Temple and Schur bounds for V₄ as a butterfly

All 4 sites are V⁴⁺ (s = 1/2). H = Σ J Sᵢ·Sⱼ over 5 bonds (model values, cm⁻¹):
J = 200 on 1–3, 1–4, 2–3
J = 170 on 2–4
J = 120 on 1–2
Bound E(S), the lowest energy of total spin S, and find the ground state's spin.

Bounds are rounded outwards (lower ones down, upper ones up), and the terms of Schur's sum are rounded up. Errors and differences come from the printed numbers.

With S(…) summing spins, H is H₀ = 120 S₁·S₂ + 200 S(1,2)·S(3,4) plus V = −30 S₂·S₄. If S(1,2) and S(3,4) have spins a and b, H₀ has Kambe's levels ε = −40 a(a+1) − 100 b(b+1) + 100 S(S+1) − 90. Also −30 S₂·S₄ ≥ −30×(1/2)×(1/2) = −7.5.

By Weyl, a sector's nth level is at least its nth ε − 7.5; ρ is this bound for n = 2. Its first Kambe state has ⟨H⟩ = η ≥ E, where each bond of V adds J × projection factors × the dot product of the groups it joins. V's squared elements w to other states follow from 6j symbols, and only nonzero ones are listed. Temple gives E ≥ η − Σw/(ρ − η) if η < ρ. The Schur complement gives E ≥ L if L < ρ and Σ w/(ε − 7.5 − L) ≤ η − L.

S = 1, 3 multiplets: (a, b) = (1, 1) at ε = −170, (0, 1) at −90, (1, 0) at 30.
  η = −170 − 30×(1/2)×(1/2)×(−1) = −162.5, and ρ = −97.5.
  To (0, 1) at −90: w = 30²×1/8 = 112.5
  To (1, 0) at 30: w = 30²×1/8 = 112.5
  Temple: E ≥ −162.5 − 225/65 ≥ −165.97.
  Schur: L = −164.78 works, as 112.5/67.28 + 112.5/187.28 ≤ 1.673 + 0.601 = 2.274 ≤ 2.28.

S = 0, 2 multiplets: (a, b) = (1, 1) at ε = −370, (0, 0) at −90.
  η = −370 − 30×(1/2)×(1/2)×(−2) = −355, and ρ = −97.5.
  To (0, 0) at −90: w = 30²×3/16 = 168.75
  Temple: E ≥ −355 − 168.75/257.5 ≥ −355.66.
  Schur: L = −355.66 works, as 168.75/258.16 ≤ 0.654 ≤ 0.66.

Diagonalization certifies −164.481 ≤ E(1) ≤ −164.480. Errors from that upper end, relative to η − E ≈ −162.5 + 164.48 = 1.98, with Schur and Ritz keeping the lowest Kambe states exactly:
  Weyl: ≥ −177.5 (658%)
  Temple: ≥ −165.97 (75%)
  1 state: ≥ −164.78 (15%), ≤ −162.5 (100%)
  2 states: ≥ −164.499 (0.96%), ≤ −164.01 (24%)
With the true second level, about −89.14, in place of ρ, Temple's formula would give −162.5 − 225/73.36 ≈ −165.57, an error of 55%.

For other spins Weyl gives E(2) ≥ 222.5 from (1, 1). So S = 0 is lowest, by between −164.481 + 355 = 190.519 and −164.48 + 355.66 = 191.18 cm⁻¹.